A ring of 18 squares around 1/6 of a flux quantum

A B C D E F
G ○ ○ H I ·
J ○ ○ K · ·
L ○ M N · ·
O P Q R · ·

A flux f = 1/6 threads the hole ○, and the lettered unit squares are field-free, with Neumann walls. Bound the lowest eigenvalue λ₁ of the continuum magnetic Laplacian.

Bounds, including those on the difference between two levels, are rounded outwards (lower ones down, upper ones up). Gaps and that difference come from the printed bounds.

For an upper bound, let ψ have constant modulus, and let its phase change only across the strips from the hole to the outside: B, C, G, J, K, L and P of length 1; HI, MN and MQ of length 2. They cross at right angles in M, and add like resistors, to Σ1/length = 17/2, so λ₁ ≤ (π/3)²/(18×17/2) ≤ 0.00717.

From below, split ψ into its means on the squares and a remainder, which costs at least π². That gives 1/λ₁ ≤ 1/a + 1/π², where a is the lowest level of the squares' graph Laplacian, with the phase π/3 on OP. Less 0.00475, that matrix has these Gaussian pivots:

square | neighbours | diagonal | pivot
A | B G | 1.99525 | 1.995
B | A C | 1.99525 | 1.494
C | B D | 1.99525 | 1.326
D | C E H | 2.99525 | 2.241
E | D F I | 2.99525 | 2.549
F | E | 0.99525 | 0.603
G | A J | 1.99525 | 1.204
H | D I K | 2.99525 | 2.403
I | E H | 1.99525 | 0.642
J | G L | 1.99525 | 1.134
K | H N | 1.99525 | 1.103
L | J O | 1.99525 | 1.096
M | N Q | 1.99525 | 1.995
N | K M R | 2.99525 | 1.573
O | L P | 1.99525 | 1.075
P | O Q | 1.99525 | 1.065
Q | M P R | 2.99525 | 1.361
R | N Q | 1.99525 | 3.4×10⁻⁵

All 18 are positive, so a > 0.00475 and λ₁ ≥ 0.00474. On Crouzeix–Raviart triangles of diameter h:

h | edges | Liu's bound | linear Ritz | gap/Ritz | time
1 | 124 | 0.00513 | 0.00610 | 16% | 20 ms
1/2 | 464 | 0.00537 | 0.00576 | 6.8% | 30 ms
1/4 | 1792 | 0.00547 | 0.00563 | 2.8% | 60 ms
1/8 | 7040 | 0.005520 | 0.005581 | 1.1% | 0.3 s

Given Liu's bound on a higher level, Lehmann–Goerisch with quartic elements encloses two.

f | graph bound | given | λ₁ | λ₂ | strips' bound
1/16 | 0.000670 | λ₃ ≥ 0.22 | 0.0007844 to 0.0007845 | 0.1643 to 0.1644 | π²/9792 ≤ 0.00101
1/8 | 0.00266 | λ₃ ≥ 0.237 | 0.003130 to 0.003131 | 0.1483 to 0.1484 | π²/2448 ≤ 0.00404
1/6 | 0.00474 | λ₃ ≥ 0.249 | 0.005549 to 0.005550 | 0.1367 to 0.1368 | π²/1377 ≤ 0.00717
1/4 | 0.0105 | λ₃ ≥ 0.272 | 0.01237 to 0.01238 | 0.1137 to 0.1138 | π²/612 ≤ 0.0162
3/8 | 0.0230 | λ₃ ≥ 0.301 | 0.02691 to 0.02692 | 0.08289 to 0.08291 | π²/272 ≤ 0.0363
7/16 | 0.0300 | λ₃ ≥ 0.309 | 0.03486 to 0.03487 | 0.07077 to 0.07078 | 49π²/9792 ≤ 0.0494
1/2 | 0.0338 | λ₃ ≥ 0.312 | 0.03918 to 0.03919 | 0.06505 to 0.06506 | π²/153 ≤ 0.0646

At f = 1/2 they avoid crossing by 0.0258 to 0.0259, and the lower quartic state has these probabilities, in percent and uncertified:

 1.6  3.2  5.7  8.2  9.5 10.2
 0.5    ○    ○  8.7  9.4    ·
 0.1    ○    ○  8.5    ·    ·
 0.8    ○  6.9  7.7    ·    ·
 2.1  3.8  6.0  7.1    ·    ·